Rydberg blockade on an 8×4 array, at detuning Δ = 2

32 atoms sit on a square grid of spacing 1:
  1  2  3  4
  5  6  7  8
  9 10 11 12
 13 14 15 16
 17 18 19 20
 21 22 23 24
 25 26 27 28
 29 30 31 32
A radius of 1.2 blockades 52 pairs. No such pair may be doubly excited. In units of half the Rabi frequency, H = −Σ σˣᵢ − Δk on the allowed configurations, where k counts excited atoms and Δ = 2. Bound the lowest energy E₀.

Bounds, including those on Hψ/ψ, ⟨k⟩ and the cliques' levels, are rounded outwards (lower ones down, upper ones up). Widths come from the printed bounds.

Keeping the blockade only inside the cliques {1,2}, {3,7}, {4,8}, {5,9}, {6,10}, {11,15}, {12,16}, {13,14}, {17,18}, {19,20}, {21,25}, {22,23}, {24,28}, {26,27}, {29,30}, {31,32} enlarges the space, which can only lower the energy. Each clique is then a superatom whose drive grows as √size, with lowest level −(2 + √(4 + 4×2))/2 > −2.733, so E₀ ≥ −16×2.733 = −43.728. Keeping it inside the larger parts {1…16} and {17…32}, with 1234 and 1234 states, certified diagonalization gives E₀ ≥ −19.334 − 19.334 = −38.668.

Off-diagonal elements are ≤ 0, so E₀ ≥ min Hψ/ψ for any ψ > 0 (Barta). The N(k) configurations with k excitations leave at most F(k) atoms free to be excited. Take ψ = 1.36ᵏ. Then Hψ/ψ (last column) is lowest for an excited set that leaves the most free:
k | N | F | −k/1.36 − 2k − 1.36F ≥
0 | 1 | 32 | −43.52
1 | 32 | 29 | −42.18
2 | 444 | 26 | −40.84
3 | 3524 | 24 | −40.85
4 | 17,791 | 22 | −40.87
5 | 60,168 | 20 | −40.88
6 | 140,050 | 18 | −40.9
7 | 227,456 | 16 | −40.91
8 | 259,289 | 14 | −40.93
9 | 207,792 | 12 | −40.94
10 | 117,030 | 10 | −40.96
11 | 46,332 | 8 | −40.97
12 | 12,950 | 6 | −40.99
13 | 2584 | 4 | −41
14 | 370 | 3 | −42.38
15 | 36 | 1 | −42.39
16 | 2 | 0 | −43.77
So this ψ gives E₀ ≥ −43.77. From above, ψ = 3.5ᵏ weights the rows by N×12.25ᵏ, mostly k = 11 (1.8%), k = 12 (6.0%), k = 13 (14.7%), k = 14 (25.7%), k = 15 (30.6%) and k = 16 (20.8%). The unrounded weights give ⟨k⟩ ≥ 14.386, so E₀ ≤ −(2 + 2/3.5)⟨k⟩ ≤ −36.99.

Now let ψ be any function of k. Barta gives E₀ ≥ −41.28 if every ratio r(k) = ψ(k+1)/ψ(k) has F(k)r(k) ≤ 41.28 − 2k − k/r(k−1). Rounding each down:
  r(0) = 41.28/32 → 1.29
  r(1) = (41.28 − 2 − 1/1.29)/29 → 1.327
  r(2) = (41.28 − 4 − 2/1.327)/26 → 1.375
  r(3) = (41.28 − 6 − 3/1.375)/24 → 1.379
  then 1.38, 1.382, 1.385, 1.389, 1.394, 1.401, 1.414, 1.437, 1.488, 1.635, 1.572, 1.738
and finally 41.28 − 32 − 16/1.738 ≈ 0.074 ≥ 0. This is a tridiagonal eigenproblem with squared off-diagonals (k+1)F(k) = 32, 58, 78, 96, 110, 120, 126, 128, 126, 120, 110, 96, 78, 56, 45, 16. Rayleigh's upper bound replaces F(k) by its mean (k+1)N(k+1)/N(k), giving 32, 55.5, 71.4, 80.8, 84.5, 83.8, 79.6, 73.0, 64.9, 56.3, 47.9, 40.2, 33.7, 28.1, 21.9, 14.2.

Barta's and Rayleigh's bounds, each optimized separately, with parameters counted after symmetry and widths relative to the 5.01 that driving provably gains below −32:
  ψ(k), from the two tridiagonal eigenvalues (16 parameters): [−41.28, −37.01], 85%
The larger parts do better from below, and narrow that to [−38.668, −37.01], 33%.

Elsewhere ψ(k) gives [−6.93, −6.60] at Δ = −4, [−21.22, −17.00] at Δ = 0 and [−320.82, −320.70] at Δ = 20. For large Δ the ends approach −16Δ − 16/Δ and −16Δ − 14.2/Δ.